The spinless Salpeter equation for two quarks of mass 1.6 GeV in a Coulomb-plus-two-thirds-power potential

In the continuum in three dimensions (ħ = c = 1, r in GeV⁻¹), H = 2√(p² + 2.56) + V(r), with V = −0.4/r + 0.4r^(2/3). Bound the lowest level E for ℓ = 0, 1 and 3. Gaps are relative to the kinetic energy, without the rest mass.

Bounds are rounded outwards (lower ones down, upper ones up). Gaps and other percentages come from the printed numbers.

Two local substitutes for the root give lower bounds. One is Herbst's inequality, which in the sector ℓ is |p| ≥ C/r with C = 2Γ(ℓ/2 + 1)²/Γ(ℓ/2 + ½)². It's applied after √(p² + 2.56) ≥ s|p| + 1.6√(1 − s²) for any s in [0, 1]. The other uses that the square root is operator monotone: for any φ(r), 2.56 + p² ≥ M = 2.56 + φ′ + (2ℓ + 2)φ/r − φ², so H ≥ V + 2√M if M ≥ 0. From above, the root lies below each tangent (2.56 + p² + μ²)/(2μ), which gives a Schrödinger operator, and Ritz's method can take it exactly in momentum space. All bounds are proved in interval arithmetic. Brackets show the gap to the best bound on the other side.

For ℓ = 0, where the kinetic energy is about 0.390 (uncertified):
- With C = 2/π and s = 0.46, V + 0.92C/r ≥ 0.5768, with its minimum at r ≈ 0.80, and the mass adds about 2.8413, so E ≥ 3.418 (99.5%).
- φ = 0.5/r gives M = 0.25/r² + 2.56 and E ≥ 3.221 (150%), tightest at r ≈ 0.55.
- φ = 0.16/r + 1.12r/(1 + r) gives M = 0.1344/r² + 2.56 + 3.0016/(1 + r) − 1.12r/(1 + r)² − 1.2544r²/(1 + r)² and E ≥ 3.774 (8.2%), tightest at r ≈ 1.9.
- φ = 0.042/r + 1.17r/(1 + r) + 0.39e^(−2r) gives M = 0.040236/r² + 2.56 + 3.41172/(1 + r) − 1.17r/(1 + r)² − 1.3689r²/(1 + r)² + 0.74724e^(−2r)/r − 0.78e^(−2r) − 0.9126r e^(−2r)/(1 + r) − 0.1521e^(−4r) and E ≥ 3.793 (3.3%), tightest at r ≈ 1.8.
- The best φ solves a Klein–Gordon problem: a validated node count shows 2.56 + p² ≥ max(3.8004 − V, 0)²/4, so E ≥ 3.8004 (1.5%).
- The nonrelativistic tangent μ = 1.6 adds 3.2 to the level of p²/1.6 + V, at most 0.64570, so E ≤ 3.8457 (12%).
- The tangent μ = 1.78 adds about 3.21820 to the level of p²/1.78 + V, at most 0.60906, so E ≤ 3.8273 (6.9%).
- The radial function e^(−0.87r) has ⟨V⟩ ≈ 0.20669 and ⟨p²⟩ = 0.7569, so Jensen's inequality would put its kinetic term below 3.64248. Its momentum density, ∝ p²/(p² + 0.7569)⁴, gives about 3.60436, so E ≤ 3.8111 (2.7%).
- Polynomials of 4, 6 and 8 terms times e^(−2r) give E ≤ 3.808732, 3.806116 and 3.806058 (1.8 s).
So 3.8004 ≤ E ≤ 3.806058, a gap of 1.5%. The last Ritz step gained 1.0% of that.

For ℓ = 1, where the kinetic energy is about 0.377 (uncertified):
- With C = π/2 and s = 0.43, V + 0.86C/r ≥ 1.1085, with its minimum at r ≈ 2.1, and the mass adds about 2.8891, so E ≥ 3.997 (61%).
- φ = 1.5/r gives M = 2.25/r² + 2.56 and E ≥ 3.969 (68%), tightest at r ≈ 2.0.
- φ = 0.4/r + 0.303r e^(−0.1r) gives M = 1.04/r² + 2.56 + 1.2726e^(−0.1r) − 0.0303r e^(−0.1r) − 0.091809r²e^(−0.2r) and E ≥ 4.211 (3.9%), tightest at r ≈ 1.9 and 5.2.
- φ = 0.047/r + 0.23r e^(−0.1r) + 0.264r/√(0.25 + r²) gives M = 0.138791/r² + 2.56 + 1.12838e^(−0.1r) − 0.023r e^(−0.1r) − 0.0529r²e^(−0.2r) + 1.295184/√(0.25 + r²) − 0.12144r²e^(−0.1r)/√(0.25 + r²) − 0.069696r²/(0.25 + r²) − 0.264r²/(0.25 + r²)^(3/2) and E ≥ 4.2231 (0.65%), tightest at r ≈ 1.7 and 3.7.
- The best φ gives E ≥ 4.22487 (0.18%).
- The nonrelativistic tangent μ = 1.6 adds 3.2 to the level of p²/1.6 + V, at most 1.054833, so E ≤ 4.25484 (7.9%).
- The tangent μ = 1.79 adds about 3.220168 to the level of p²/1.79 + V, at most 1.015148, so E ≤ 4.23532 (2.8%).
- The radial function r e^(−0.83r) has ⟨V⟩ ≈ 0.650152 and ⟨p²⟩ = 0.6889, so Jensen's inequality would put its kinetic term below 3.604942. Its momentum density, ∝ p⁴/(p² + 0.6889)⁶, gives about 3.586141, so E ≤ 4.23630 (3.0%).
- Polynomials of 4, 6 and 8 terms times r e^(−1.5r) give E ≤ 4.2255770, 4.2255661 and 4.2255660 (1.9 s).
So 4.22487 ≤ E ≤ 4.2255660, a gap of 0.18%. The last Ritz step gained under 0.1% of that.

For ℓ = 3, where the kinetic energy is about 0.459 (uncertified):
- With C = 9π/8 and s = 0.47, V + 0.94C/r ≥ 1.737, with its minimum at r ≈ 4.2, and the mass adds about 2.8245, so E ≥ 4.561 (33%).
- φ = 3/r gives M = 12/r² + 2.56 and E ≥ 4.545 (37%), tightest at r ≈ 4.1.
- φ = 0.38/r + 20.03r/(100 + r²) gives M = 2.5156/r² + 2.56 + 165.0472/(100 + r²) − 441.2609r²/(100 + r²)² and E ≥ 4.7082 (1.1%), tightest at r ≈ 2.9 and 5.5.
- φ = 0.4/r + 7r/(100 + r²) + 1.583r/(10 + r) gives M = 2.64/r² + 2.56 + 12.9806/(10 + r) + 57.4/(100 + r²) − 1.583r/(10 + r)² − 2.505889r²/(10 + r)² − 22.162r²/((10 + r)(100 + r²)) − 63r²/(100 + r²)² and E ≥ 4.7111 (0.50%), tightest at r ≈ 3.5 and 6.2.
- The best φ gives E ≥ 4.71308 (0.067%).
- The nonrelativistic tangent μ = 1.6 adds 3.2 to the level of p²/1.6 + V, at most 1.549906, so E ≤ 4.74991 (8.0%).
- The tangent μ = 1.83 adds about 3.228907 to the level of p²/1.83 + V, at most 1.491704, so E ≤ 4.72062 (1.6%).
- The radial function r³ e^(−0.91r) has ⟨V⟩ ≈ 1.055871 and ⟨p²⟩ = 0.8281, so Jensen's inequality would put its kinetic term below 3.681359. Its momentum density, ∝ p⁸/(p² + 0.8281)¹⁰, gives about 3.668190, so E ≤ 4.72407 (2.4%).
- Polynomials of 4, 6 and 8 terms times r³ e^(−1.5r) give E ≤ 4.7134135, 4.7133899 and 4.7133897 (2.0 s).
So 4.71308 ≤ E ≤ 4.7133897, a gap of 0.067%. The last Ritz step gained under 0.1% of that.

The step from ℓ = 0 to ℓ = 1 is therefore between 0.4188 and 0.4252 GeV.